Contact forces on a line: energy bounds for ABCD with masses 3 : 1 : 1 : 3

Particles on a continuous line, at zero total momentum, have H = Σpᵢ²/2mᵢ − Σgᵢⱼ δ(xᵢ − xⱼ), with ħ = 1, masses m_A = 3, m_B = 1, m_C = 1 and m_D = 3, and couplings g_AB = 1, g_AC = 1, g_AD = 1, g_BC = 1, g_BD = 0 and g_CD = 3. Bound the bottom E of the spectrum of ABCD, and test its stability.

Bounds given as decimals are rounded outwards (lower ones down, upper ones up), and decimal values of ε down. Percentages come from the printed numbers.

Pairs. If the kinetic energy is shared out as Σaᵢⱼpᵢⱼ², with pᵢⱼ conjugate to xᵢ − xⱼ, each attractive pair contributes at least −g²/4a. With μ the reduced mass, the naive a = 1/(6μ) drops the pairs' overall motion, and Hall and Post's a = (mᵢ + mⱼ)/(2μΣm) does not. Their optimized version also mixes spectators' momenta into each pᵢⱼ (particles are numbered alphabetically). Percentages are gaps to the best upper bound, relative to its size.
The attractive pairs AB, AC, AD, BC and CD get a = (2/9, 2/9, 1/9, 1/3, 2/9) and E ≥ −9/8 − 9/8 − 9/4 − 3/4 − 81/8 = −123/8 (130%), or a = (1/3, 1/3, 1/4, 1/4, 1/3) and E ≥ −3/4 − 3/4 − 1 − 1 − 27/4 = −41/4 (53%). With p₁₂ = (p₁ − p₂)/2 + (58/171)p₃ + (121/342)p₄, p₁₃ = (p₁ − p₃)/2 + (9/73)p₂ − (2/73)p₄, p₁₄ = (p₁ − p₄)/2 + (3/106)p₂ − (12/53)p₃, p₂₃ = (p₂ − p₃)/2 − (7/27)p₁ − (125/378)p₄ and p₃₄ = (p₃ − p₄)/2 − (10/49)p₁ − (15/98)p₂, the shares can be a = (0.36003, 0.23415, 0.20704, 0.39097, 0.58757), rounded down, and E ≥ −7.439 (11%).

Orderings. Cut space into the orderings of the particles, and split each contact's g into shares y and y′ for the two orderings that meet there. In one ordering, give the particles numbers u that step up by y from left to right. Completing the squares |∂ᵢΨ + 2mᵢuᵢΨ|², with Σmu shifted to 0, absorbs those shares and leaves the energy ε = −2[Σmu² − (Σmu)²/Σm], so E ≥ min ε. One choice is y = g/2. Another is Barta's, 2mᵢuᵢ = −∂ᵢ ln ψ for ψ = exp(−Σκᵢⱼ|xᵢ − xⱼ|) with κ = μg, and then ε is ψ's local energy. Mirror images are counted together.
Here κ = 3/4 (AB), 3/4 (AC), 3/2 (AD), 1/2 (BC), 0 (BD) and 9/4 (CD).
ordering | ε for y = g/2 | 2mu from ψ | its ε
ABCD | −79/4 | −3, 1/4, −1, 15/4 | −35/8
ABDC | −6 | −3, 1/4, −3/4, 7/2 | −31/4
ACBD | −55/16 | −3, −2, 5/4, 15/4 | −53/8
ACDB | −231/16 | −3, −2, 15/4, 5/4 | −53/8
ADBC | −7/4 | −3, −3/4, 1/4, 7/2 | −31/4
ADCB | −13 | −3, −3/4, 5/2, 5/4 | −11/2
BACD | −16 | −5/4, −3/2, −1, 15/4 | −4
BADC | −31/4 | −5/4, −3/2, −3/4, 7/2 | −59/8
BCAD | −4 | −5/4, −5/2, 0, 15/4 | −25/4
BDAC | −31/16 | −5/4, −15/4, 3/2, 7/2 | −77/8
CABD | −31/16 | −7/2, −3/2, 5/4, 15/4 | −77/8
CBAD | −4 | −7/2, −1/4, 0, 15/4 | −17/2
Halving is limited by ABCD, where u = (0, 1/2, 1, 5/2) and E ≥ −2[20 − 9²/8] = −79/4 (195%). Barta's choice is limited by BDAC, and gives E ≥ −77/8 (44%).

Best shares. Maximizing min ε, with y + y′ ≥ g at each contact, is a convex problem, whose solution is rounded here. The last column compares its multipliers with the orderings' probabilities in the best one-term trial state, each rounded so that they add up to 1.
ordering | y | ε | probability
ABCD | 0.54, −0.46, 1.34 | −6.741 | 0.046 / 0.055
ABDC | 0.6, −0.14, 1.66 | −6.776 | 0.070 / 0.068
ACBD | −0.2, 1.46, −0.02 | −6.769 | 0.034 / 0.035
ACDB | −0.26, 1.48, 0.02 | −6.759 | 0.100 / 0.102
ADBC | 0.43, 0.14, 1.54 | −6.724 | 0.060 / 0.054
ADCB | 0.35, 1.52, −0.54 | −6.751 | 0.121 / 0.128
BACD | 0.46, −0.19, 1.37 | −6.762 | 0.103 / 0.126
BADC | 0.4, 0.29, 1.63 | −6.770 | 0.155 / 0.156
BCAD | −0.35, 1.19, 0.65 | −6.777 | 0.098 / 0.100
BDAC | 0.05, 0.71, 1.26 | −6.691 | 0.118 / 0.099
CABD | 1.2, 0.81, −0.05 | −6.765 | 0.042 / 0.034
CBAD | 1.35, 0.19, 0.57 | −6.765 | 0.053 / 0.043
So E ≥ −6.777, and with six decimals in y, E ≥ −6.753 (0.93%, 0.09 s).

Upper bounds. The state exp(−Σ c × gap between neighbours) is continuous if each rate c depends only on the two groups that the gap separates, and an ordering then has weight Π1/c, as does its mirror image.
Barta's ψ has c = 3 (A|BCD), 5/4 (B|ACD), 7/2 (C|ABD), 15/4 (D|ABC), 11/4 (AB|CD), 5 (AC|BD) and 15/4 (AD|BC), and the weighted mean of its ε gives E ≤ −6.574. Rates (3.2, 1.4, 3.3, 4.1, 3.1, 4.9, 3.9) give −6.657, and a sum of six such terms gives −6.691 (9.2 s).

Result. The same method bounds the fragments, whose energies are the break-up thresholds. For the whole cluster, −6.753 ≤ E ≤ −6.691. The thresholds obey E(ACD) ≥ −5.509, E(BCD) ≥ −3.754, E(CD) + E(AB) ≥ −3.750 and E(ABC) ≥ −1.335, and the rest are no lower than the last, so ABCD is stable by at least 1.1.